Casimir inequalities for a spin-(1, 1, ½) Heisenberg strip with three sites, two triangles and one pentagon per cell

Each cell n ∈ ℤ has spins aₙ, bₙ and cₙ of lengths 1, 1 and ½ (ħ = 1), and

H = Σₙ [aₙ·bₙ + aₙ·cₙ + cₙ·bₙ₊₁ + bₙ·aₙ₊₁ + bₙ·cₙ₊₁ + cₙ·aₙ₊₂].

Bound the ground-state energy per cell, e, in exact rationals by adding angular momenta.

Bounds and percentage ranges are rounded outwards (lower ends down, upper ends up), but a fraction's decimal after ≈ is rounded to the nearest. The gap and percentages come from the printed bounds.

Averaged over n, let x = ⟨aₙ·bₙ⟩, y = ⟨aₙ·cₙ + cₙ·bₙ₊₁⟩/2, z = ⟨bₙ·aₙ₊₁⟩ and u = ⟨bₙ·cₙ₊₁ + cₙ·aₙ₊₂⟩/2, so that e = x + 2y + z + 2u. A block here is two groups of spins, with one coupling inside each and one between them. The pairs in a group of total length A add up to [A(A + 1) − Σs(s + 1)]/2, and groups of lengths A ≥ B have a scalar product in [−B(A + 1), AB]. A block's lowest level, averaged over its images under the lattice's symmetries, is a linear inequality on the means, and a linear program combines these.

Single bonds give x ≥ −2, y ≥ −1, z ≥ −2 and u ≥ −1, so e ≥ −2 − 2 − 2 − 2 = −8.

Blocks of three spins:
- a₁·(b₁ + c₁) ≥ −1×(3/2 + 1), so x + y ≥ −5/2 (the last optimum had −3).
- b₁·(a₁ + c₂) ≥ −1×(3/2 + 1), so x + u ≥ −5/2 (was −3).
- (b₁ + a₂ + c₂)² ≥ 3/4 (spin ½ or more) puts its three pairs' sum at or above (3/4 − 2×2 − 3/4)/2, so y + z + u ≥ −2 (was −4).
- With b₁ + a₂ of length 0, 1 or 2, 4 c₂·(b₁ + a₂) + b₁·a₂ is at least 0 − 2 = −2, −4 − 1 = −5 or −6 + 1 = −5, so 4y + z + 4u ≥ −5 (was −10).
Then e = (1/2)(x + y) + (1/2)(x + u) + (5/6)(y + z + u) + (1/6)(4y + z + 4u) ≥ −5/4 − 5/4 − 5/3 − 5/6 = −5. An optimal point is x = −2, y = −1/2, z = −1, u = −1/2. Such blocks of four, five or six gain nothing in x, y, z and u alone.

Bring in the uncoupled p = ⟨bₙ·cₙ + cₙ·aₙ₊₁⟩/2, which must cancel in the end:
- With a₂ + c₂ of length ½ or 3/2, (b₁ + b₂)·(a₂ + c₂) + 2 a₂·c₂ is at least −3/2 − 2 = −7/2 or −9/2 + 1 = −7/2, so x + 2y + z + u + p ≥ −7/2.
- With b₁ + a₂ of length 0, 1 or 2, −4 c₁·(b₁ + a₂) + b₁·a₂ is at least 0 − 2 = −2, −2 − 1 = −3 or −4 + 1 = −3, so z − 8p ≥ −3.
- c₂·(b₁ + a₄) ≥ −½×(2 + 1), so u ≥ −3/4.
Then e = (4/5)(x + 2y + z + u + p) + (1/5)(x + u) + (1/10)(4y + z + 4u) + (1/10)(z − 8p) + (3/5)u ≥ −14/5 − 1/2 − 1/2 − 3/10 − 9/20 = −91/20 = −4.55. An optimal point is x = −7/4, y = −7/20, z = −3/5, u = −3/4, p = 3/10.

Bring in the uncoupled q = ⟨aₙ·aₙ₊₁ + bₙ·bₙ₊₁⟩/2, r = ⟨aₙ·cₙ₊₁ + cₙ·bₙ₊₂⟩/2 and t = ⟨cₙ·cₙ₊₂⟩, which must cancel in the end:
- With c₁ + a₂ + a₃ + c₃ of length 0, 1, 2 or 3, 2 b₂·(c₁ + a₂ + a₃ + c₃) + c₁·a₂ + c₁·a₃ + c₁·c₃ + a₂·a₃ + a₂·c₃ + a₃·c₃ is at least 0 − 11/4 = −11/4, −4 − 7/4 = −23/4, −6 + 1/4 = −23/4 or −8 + 13/4 = −19/4, so 2x + 3y + 2z + 3u + p + q + r + t ≥ −23/4.
- With c₁ + a₃ + c₃ of length 0, 1 or 2, −a₂·(c₁ + a₃ + c₃) + c₁·a₃ + c₁·c₃ + a₃·c₃ is at least 0 − 7/4 = −7/4, −1 − 3/4 = −7/4 or −2 + 5/4 = −3/4, so y + u − p − q − r + t ≥ −7/4.
- c₁·c₃ ≤ ½×½, so t ≤ 1/4.
Then e = (1/2)(2x + 3y + 2z + 3u + p + q + r + t) + (1/2)(y + u − p − q − r + t) − t ≥ −23/8 − 7/8 − 1/4 = −4. An optimal point is x = −12/7, y = −13/28, z = 1/7, u = −3/4, p = 11/28, q = −1/14, r = 13/28, t = 1/4.

All two-group blocks of up to six among nine consecutive spins (ordered a₁, b₁, c₁, a₂, …), with 16 unknowns, give e ≥ −3.9777 from 14 inequalities, a separate certificate that is not printed. The uncoupled p, q, r and t were picked with hindsight, by trying subsets of the means in this program's certificate.

From above, take products of blocks in which two groups at full length are coupled to their least total spin. The projection theorem gives the moments, and a bond between blocks has their product. Periods of 1, 2 and 3 cells were searched.
- Single spins, repeated every cell: point a₁, c₁ up and b₁ down. Then x = −1, y = (1/2 − 1/2)/2 = 0, z = −1 and u = (−1/2 + 1/2)/2 = 0, so e ≤ −2.
- Pairs, repeated every two cells: couple a₂ with b₂ to a singlet, so that ⟨a₂·b₂⟩ = −2; point a₁, c₂ up and b₁, c₁ down. Then x = (−1 − 2)/2 = −3/2, y = (−2×1/2 + 2×0)/4 = −1/4, z = 0 and u = (−2×1/2 + 2×0)/4 = −1/4, so e ≤ −5/2 = −2.5.
- Up to four spins, repeated every two cells: couple b₁ + c₁ (spin 3/2) with a₁ to total spin ½, pointing up, so that ⟨a₁·b₁⟩ = −5/3, ⟨a₁·c₁⟩ = −5/6, ⟨bᶻ₁⟩ = 5/9, ⟨cᶻ₁⟩ = 5/18 and ⟨aᶻ₁⟩ = −1/3; likewise b₂ + c₂ with a₂, pointing down. Then x = −5/3, y = (−2×5/6 − 2×25/162)/4 = −40/81, z = 5/27 and u = (−2×25/162 − 2×5/54)/4 = −10/81, so e ≤ −220/81 ≈ −2.7160.

Numerically, weighted clusters of 9 spins certify e ≥ −3.652 (0.2 s for the best cluster tried), and a matrix-product state of bond dimension 32 certifies e ≤ −3.446 (2 s). The gap between the rational bounds −3.9777 (from all two-group blocks) and −220/81 is 1.26, about 37% of |e| ≈ 3.446. By the numerical bounds, the rational lower bound's own error is 25 to 43% of that gap.

The matrix-product state has x = −1.542, y = −0.323, z = −0.489, u = −0.385, p = 0.218, q = 0.327, r = 0.252 and t = 0.184 (uncertified). Its excess over −4, which includes its own error, is the sum of each inequality's slack times its multiplier:

inequality | slack | multiplier | product
2x + 3y + 2z + 3u + p + q + r + t ≥ −23/4 | 0.545 | 1/2 | 0.273
y + u − p − q − r + t ≥ −7/4 | 0.429 | 1/2 | 0.215
t ≤ 1/4 | 0.066 | 1 | 0.066

These products, from the rounded means, add up to 0.554.

With coupling J on the u bonds, e = x + 2y + z + 2Ju. Keep to coupled pairs. Other blocks then matter too:
- c₁·(a₁ + b₂) ≥ −½×(2 + 1), so y ≥ −3/4.
- a₂·(b₁ + b₂ + c₂) ≥ −1×(5/2 + 1), so x + y + z ≥ −7/2.

J | optimal x, y, z, u | e ≥
0 to 1/2 | −7/4, −3/4, −1, −1/4 | −17/4 − (1/2)J
1/2 to 3/2 | −2, −1/2, −1, −1/2 | −4 − J
3/2 to 4 | −7/4, −1/4, −1, −3/4 | −13/4 − (3/2)J